Temple and Schur bounds for Mn₄ as a butterfly

Sites 1, 2 are Mn³⁺ (s = 2); sites 3, 4 are Mn⁴⁺ (s = 3/2). H = Σ J Sᵢ·Sⱼ over 5 bonds (model values, cm⁻¹):
J = 70 on 1–4
J = 60 on 1–3, 2–3, 2–4
J = 4 on 1–2
Bound E(S), the lowest energy of total spin S, and find the ground state's spin.

Bounds are rounded outwards (lower ones down, upper ones up), and the squared elements w and the terms of Schur's sum are rounded up. Errors and differences come from the printed numbers.

With S(…) summing spins, H is H₀ = 4 S₁·S₂ + 60 S(1,2)·S(3,4) plus V = 10 S₁·S₄. If S(1,2) and S(3,4) have spins a and b, H₀ has Kambe's levels ε = −28 a(a+1) − 30 b(b+1) + 30 S(S+1) − 24. Also 10 S₁·S₄ ≥ −10×(3/2)×(2 + 1) = −45.

By Weyl, a sector's nth level is at least its nth ε − 45; ρ is this bound for n = 2. Its first Kambe state has ⟨H⟩ = η ≥ E, where each bond of V adds J × projection factors × the dot product of the groups it joins. V's squared elements w to other states follow from 6j symbols, and only nonzero ones are listed. Temple gives E ≥ η − Σw/(ρ − η) if η < ρ. The Schur complement gives E ≥ L if L < ρ and Σ w/(ε − 45 − L) ≤ η − L.

S = 1, 10 multiplets: (a, b) = (4, 3) at ε = −884, (3, 3) at −660, (2, 3) at −492, (3, 2) at −480, …
  η = −884 + 10×(1/2)×(1/2)×(−15) = −921.5, and ρ = −705.
  To (3, 3) at −660: w = 10²×27/112 < 24.11
  To (3, 2) at −480: w = 10²×27/28 < 96.43
  Temple: E ≥ −921.5 − 120.54/216.5 ≥ −922.057.
  Schur: L = −921.855 works, as 24.11/216.855 + 96.43/396.855 ≤ 0.1112 + 0.243 = 0.3542 ≤ 0.355.

S = 2, 13 multiplets: (a, b) = (4, 3) at ε = −764, (4, 2) at −584, (3, 3) at −540, (2, 3) at −372, …
  η = −764 + 10×(1/2)×(1/2)×(−13) = −796.5, and ρ = −629.
  To (4, 2) at −584: w = 10²×5/8 = 62.5
  To (3, 3) at −540: w = 10²×75/112 < 66.97
  To (3, 2) at −360: w = 10²×45/56 < 80.36
  Temple: E ≥ −796.5 − 209.83/167.5 ≥ −797.753.
  Schur: L = −797.392 works, as 62.5/168.392 + 66.97/212.392 + 80.36/392.392 ≤ 0.3712 + 0.3154 + 0.2048 = 0.8914 ≤ 0.892.

Diagonalization certifies −921.82721 ≤ E(1) ≤ −921.82720. Errors from that upper end, relative to η − E ≈ −921.5 + 921.8272 = 0.3272, with Schur and Ritz keeping the lowest Kambe states exactly:
  Weyl: ≥ −929 (2192%)
  Temple: ≥ −922.057 (70%)
  1 state: ≥ −921.855 (8.5%), ≤ −921.5 (100%)
  2 states: ≥ −921.841 (4.2%), ≤ −921.602 (69%)
  3 states: ≥ −921.841 (4.2%), ≤ −921.603 (69%)
  5 states: ≥ −921.82722 (<0.01%), ≤ −921.82699 (0.064%)
Second-order perturbation theory, −921.5 − 24.11/224 − 96.43/404 ≈ −921.846, is too low by 5.7% of η − E.

For other spins Weyl gives E(0) ≥ −765 from (3, 3), E(3) ≥ −629 from (4, 3), E(4) ≥ −389 from (4, 3), and no less for the rest. So S = 1 is lowest, by between −797.392 + 921.8272 = 124.4352 and −796.5 + 921.82721 = 125.32721 cm⁻¹.